Bounds on the magnetization curve of the mixed-spin (1/2, 3/2) Heisenberg antiferromagnet on the Union Jack lattice, J = (1/2, 1)

Spins 1/2 (A sites) and 3/2 (B sites) sit on the infinite Union Jack lattice (the dual of the tiling 4.8²). Its 2D cell has two sites (A, B), and A(1,0) is A shifted by (1,0) cells. Each cell's six bonds form two symmetry classes:
class 1, J₁ = 1/2: A–A(1,0), A–A(0,1) (making a connected net)
class 2, J₂ = 1: A–B, A–B(1,0), A–B(0,−1), A–B(1,−1) (making a connected net)
H = Σ J Sᵢ·Sⱼ − h Σ Sᶻᵢ counts each bond once, with ħ = 1. Bound the ground-state energy per site e at every h ≥ 0, and the field h* at which all spins become polarized.

Decimal bounds and ranges are rounded outwards (lower ends down, upper ends up). Gaps come from the rounded bounds.

Let c₁, c₂ be the mean of ⟨S·S⟩ over each class, and m that of ⟨Sᶻ⟩, which by site letter is m = (1/2)m(A) + (1/2)m(B). Then e = (1/2)c₁ + 2c₂ − hm. A piece with total spin T has Tᶻ ≤ T, so any rising line under its levels, plotted against T, is an operator inequality in Tᶻ. Averaged over the piece's symmetry copies, it holds for these means in any state. S₁, S₂, … are a piece's spins as listed, and a sum of spins shares its letter with its quantum number.

The bond A–A(1,0) has levels −3/4, 1/4 at T = 0, 1, so c₁ ≥ max[−3/4, 2m(A) − 3/4].
The bond A–B has levels −5/4, 3/4 at T = 1, 2, so c₂ ≥ max[−5/4, 2m(A) + 2m(B) − 13/4].
(a) On the triangle {A, A(0,1), B}, T = S₁+S₂+S₃ gives S₁·S₂ + S₁·S₃ + S₂·S₃ = (1/2)T(T+1) − 21/8. Its lowest level for each T is −9/4, −3/4, 7/4 at T = 1/2, 3/2, 5/2, and Tᶻ averages to 2m(A) + m(B). So
  c₁ + 2c₂ ≥ max[−9/4, 3m(A) + (3/2)m(B) − 3, 5m(A) + (5/2)m(B) − 9/2].
(b) On the four-arm star {A, B, B(1,0), B(0,−1), B(1,−1)}, K = S₂+S₃+S₄+S₅ and T = S₁+K give S₁·K = (1/2)T(T+1) − (1/2)K(K+1) − 3/8. Its lowest level for each T is −1, −3/2, −2, −5/2, −3, −7/2, 3 at T = 1/2, 3/2, 5/2, 7/2, 9/2, 11/2, 13/2, and Tᶻ averages to m(A) + 4m(B). So
  4c₂ ≥ max[−7/2, (13/2)m(A) + 26m(B) − 157/4].
(c) On the braced square {B(1,0), B(1,−1), A, A(1,0)}, K = S₁+S₂, L = S₃+S₄ and T = K+L give K·L + 4S₃·S₄ = (1/2)T(T+1) + (3/2)L(L+1) − (1/2)K(K+1) − 3. Its lowest level for each T is −3, −3, −3, −3, 4 at T = 0, 1, 2, 3, 4, and Tᶻ averages to 2m(A) + 2m(B). So
  4c₁ + 4c₂ ≥ max[−3, 14m(A) + 14m(B) − 24].
(d) On the square {A, A(1,0), B(1,0), B(1,−1)} (opposite corners first), K = S₁+S₂, L = S₃+S₄ and T = K+L give K·L = (1/2)T(T+1) − (1/2)L(L+1) − (1/2)K(K+1). Its lowest level for each T is −2, −3, −4, −1, 3 at T = 0, 1, 2, 3, 4, and Tᶻ averages to 2m(A) + 2m(B). So
  4c₂ ≥ max[−4, 6m(A) + 6m(B) − 10, 8m(A) + 8m(B) − 13].

Minimizing e under these, with c₁ ≤ 1/4, c₂ ≤ 3/4, |m(A)| ≤ 1/2 and |m(B)| ≤ 3/2, gives a broken line:
h | optimal c₁, c₂ | optimal m(A), m(B) | e ≥
0 to 9/2 | 1/8, −7/8 | −7/18, 53/36 | −27/16 − (13/24)h
9/2 to 157/26 | −1/5, −11/20 | −1/6, 22/15 | −6/5 − (13/20)h
157/26 to 629/78 | −61/316, −22/79 | 3/158, 231/158 | −413/632 − (117/158)h
629/78 to 229/26 | −2/13, −1/4 | 1/26, 19/13 | −15/26 − (3/4)h
above 229/26 | 1/4, 3/4 | 1/2, 3/2 | 13/8 − h
As e is concave in h, and its slope is at least −1, only the corners need proof, each by a positive combination of the inequalities:
  h = 0: e = (3/2)c₂ + (1/2)(c₁ + c₂) ≥ −21/16 − 3/8 = −27/16
  h = 9/2: e = (1/2)(c₁ + c₂) + (3/4)(2c₂ − 3m(A) − 3m(B)) ≥ −3/8 − 15/4 = −33/8
  h = 157/26: e = (1/4)(2c₁ + 4c₂ − 6m(A) − 3m(B)) + (1/52)(8c₂ − 13m(A) − 52m(B)) + (11/26)(2c₂ − 3m(A) − 3m(B)) ≥ −3/2 − 157/104 − 55/26 = −41/8
  h = 629/78: e = (1/4)(2c₁ + 4c₂ − 10m(A) − 5m(B)) + (5/156)(8c₂ − 13m(A) − 52m(B)) + (29/78)(2c₂ − 3m(A) − 3m(B)) ≥ −9/4 − 785/312 − 145/78 = −53/8
  h = 229/26: e = (29/39)(c₂ − 2m(A) − 2m(B)) + (1/4)(2c₁ + 4c₂ − 10m(A) − 5m(B)) + (5/156)(8c₂ − 13m(A) − 52m(B)) ≥ −29/12 − 9/4 − 785/312 = −747/104

Trial states give upper bounds. In the cone state the spins have azimuth 0° at A, 180° at B in every cell, and one polar angle θ. So e ≤ −(11/8) sin²θ + (13/8) cos²θ − h cos θ, which is least at cos θ = (1/6)h, up to 1.
State 1 has A down and the rest up: c₁ = 1/4, c₂ = −3/4 and m = 1/2, so e ≤ −11/8 − (1/2)h.
State 2 has all spins up: c₁ = 1/4, c₂ = 3/4 and m = 1, so e ≤ 13/8 − h.

The pieces are added one at a time below. Gaps are relative to 1.375, the size of the trial energy at h = 0. The last column is what the inequalities allow once e is at most the trial energy, before that is rounded.
h | e ≥ from bonds | with (a) | with (b) | with (c) | with (d) | e ≤ | gap | m over its saturated value
0 | −2.875 | −2.375 | −2.000 | −1.688 | −1.688 | −1.375 (state 1) | 23% | ≤ 0.62
2 | −3.875 | −3.375 | −3.000 | −2.867 | −2.771 | −2.375 (state 1) | 29% | 0.34 to 0.69
4 | −4.875 | −4.375 | −4.047 | −4.047 | −3.855 | −3.375 (state 1) | 35% | 0.42 to 0.80
6 | −5.875 | −5.375 | −5.235 | −5.235 | −5.100 | −4.375 (state 2) | 53% | 0.44 to 1.00
8 | −6.875 | −6.625 | −6.585 | −6.585 | −6.578 | −6.375 (state 2) | 15% | 0.64 to 1.00

Above h = 229/26 the lower bound equals the polarized state's energy, so h* ≤ 229/26. The cone is lower than that state up to h = 6. Small tilts εu, with u = 1, 0 on A, B and reversed with each step along the first or second axis, do better. As Σ(uᵢ − uⱼ)² is 8 and 4 by class, they change a cell's energy by ε²/2 times hΣSᵢuᵢ² − ΣJSᵢSⱼ(uᵢ − uⱼ)² = (1/2)h − 4, which is negative for h < 8. So 8.000 ≤ h* ≤ 8.808.